A lower bound from overlapping impurity models for an 11-site piece of the triangular lattice in the Hubbard model

The sites, with one orbital each, lie on a triangular grid:

   1       2   3
 4   5   6       7
       8   9  10
        11

The 15 nearest-neighbour bonds are 2–3, 4–5–6, 8–9–10, 1–4, 1–5, 2–6, 3–7, 5–8, 6–8, 6–9, 7–10, 8–11 and 9–11. The Hamiltonian is H = −t Σ hᵢⱼ + U Σ nᵢ↑nᵢ↓, where hᵢⱼ = Σσ (c†ᵢσ cⱼσ + h.c.) hops along a bond. Here t = −1 and U = 6, so energies are in units of |t|.

We bound E₀, the lowest energy of this finite lattice model with six electrons, by writing H as small impurity models plus free electrons.

Bounds are rounded outwards (lower ones down, upper ones up, after a tiny safety margin that can shift even round values). Gaps and their percentages come from the printed numbers.

The one-electron levels are −2.241, −1.689, −1.382, −1.242, −1, −0.285, 0.109, 1.034, 1.540, 1.921 and 3.233, so six free electrons close a shell below a gap of 0.140. The best determinant found, with Sᶻ = 1, gives −7.962 and a Lanczos vector of spin 2 over 27,225 determinants gives E₀ ≤ −8.499. The difference, 0.537, serves as the correlation energy.

Let P be the spin-summed density matrix of free electrons at a temperature τ. For τ = 1, the best of seven tried for single sites, the chemical potential is −1.54 and the occupations, each rounded from its full value, are 1.34, 1.08, 0.92, 0.85, 0.74, 0.44, 0.32, 0.14, 0.09, 0.06 and 0.02. In P, site i is tied to just one other orbital, its bath fᵢ ∝ Σ Pᵢⱼcⱼ over j ≠ i. Since 6n↑n↓ = 3(n − 1)² + 3(n − 1), we take from H, for each site, the two-orbital piece 3(nᵢ − 1)² − vΣσ(c†ᵢσfᵢσ + h.c.) + a(nᵢ − 1) + b(Σσ f†ᵢσfᵢσ − 1), with fᵢ normalized. What remains has no interaction, and the lowest energies of all the parts add up to a lower bound, although the fᵢ overlap. A piece's lowest energy is taken over all electron numbers. Below, fᵢ is row i of 100P, rounded and without its smallest entries, for the first of the equivalent sites; v, a and b are tuned; and the slack is the piece's mean in the symmetry-averaged trial state less its bound.

sites | fᵢ ∝ | v | a | b | energy ≥ | slack
1, 4 | −23c₄ − 23c₅ + 6c₆ + 6c₈ | 0.1 | 2.99 | 0.04 | −0.1206 | 0.011
2 | −30c₆ − 29c₃ + 7c₇ + 6c₅ + 6c₈ + 5c₉ | 0.51 | 3.35 | 0.25 | −0.8125 | 0.072
3 | −29c₂ − 29c₇ + 7c₁₀ + 6c₆ | 0.58 | 3.34 | 0.29 | −0.8956 | 0.072
5 | −25c₈ − 24c₆ − 23c₁ − 23c₄ + 11c₉ + 6c₂ + 6c₁₁ | 0.77 | 3.04 | 0.42 | −1.0235 | 0.060
6 | −30c₂ − 24c₅ − 24c₉ − 19c₈ + 12c₁₁ + 6c₁ + 6c₃ + 6c₄ + 5c₁₀ | 0.81 | 3.24 | 0.44 | −1.1562 | 0.076
7 | −29c₃ − 29c₁₀ + 7c₂ + 6c₉ | 0.57 | 3.35 | 0.28 | −0.8879 | 0.057
8 | −25c₅ − 25c₁₁ − 19c₆ − 18c₉ + 6c₁ + 6c₂ + 6c₄ + 6c₁₀ | 0.78 | 3.25 | 0.42 | −1.1197 | 0.054
9 | −30c₁₀ − 24c₆ − 24c₁₁ − 18c₈ + 11c₅ + 6c₇ + 5c₂ | 0.71 | 3.15 | 0.38 | −0.9843 | 0.110
10 | −30c₉ − 29c₇ + 7c₃ + 7c₁₁ + 6c₈ + 5c₆ | 0.54 | 3.37 | 0.26 | −0.8607 | 0.068
11 | −25c₈ − 24c₉ + 12c₆ + 7c₁₀ + 6c₅ | 0.42 | 3.33 | 0.2 | −0.6901 | 0.051

The 11 pieces add up to at least −8.6717. H's one-body matrix less theirs has eigenvalues e = −4.2944, −3.8820, −3.8794, −3.8778, −3.8742, −3.8719, −3.7636, −3.4769, −3.2350, −2.5476 and −1.7172, and the remainder is Σ e(n − 1) over those orbitals, plus (U/2)(6 − 11) = −15. With 6 electrons Σ e(n − 1) is at least 14.308, so E₀ ≥ −15 + 14.308 − 8.6717 = −9.3637. The 11 pieces' slacks add up to 0.642, which is 74% of the 0.8647 between this and the upper bound. The pieces take so much hopping that the gap at the Fermi level shrinks from 0.140 to almost nothing in the remainder.

With P unrounded, τ sets how far the baths reach. A piece can also be a bond with its baths (orthogonalized to it and each other), any one-body terms and tuned shares of U. Each bound is found and verified in about 0.3 s for sites and 2.3 s for bonds, and gaps are shares of the correlation energy.

τ | neighbours' share of Σ Pᵢⱼ², i ≠ j | E₀ ≥ from 11 sites | gap | E₀ ≥ from 15 bonds | gap
0.1 | 72% | −9.735 | 230% | −9.312 | 151%
0.2 | 74% | −9.605 | 206% | −9.303 | 150%
0.3 | 76% | −9.520 | 190% | −9.280 | 145%
0.5 | 82% | −9.422 | 172% | −9.223 | 135%
0.7 | 87% | −9.370 | 162% | −9.177 | 126%
1 | 92% | −9.328 | 154% | −9.146 | 120%
2 | 98% | −9.345 | 158% | −9.165 | 124%

Without baths, the bounds and gaps are −10.623 (396%) for sites, −10.239 (324%) for bonds, −9.838 (249%) for triples and −9.537 (193%) for connected sets of four. At best, −9.146 ≤ E₀ ≤ −8.499. At other U, the best of those temperatures give:

U | best determinant | E₀ ≤ | τ | E₀ ≥ from sites | gap | τ | E₀ ≥ from bonds | gap
0.5 | −10.0941 | −10.1219 | 2 | −10.3200 | 713% | 1 | −10.2237 | 366%
1 | −9.629 | −9.710 | 2 | −10.071 | 446% | 0.7 | −9.945 | 290%
2 | −8.933 | −9.144 | 2 | −9.710 | 268% | 1 | −9.563 | 199%
4 | −8.216 | −8.718 | 1 | −9.428 | 141% | 1 | −9.272 | 110%
8 | −7.859 | −8.365 | 1 | −9.277 | 180% | 1 | −9.072 | 140%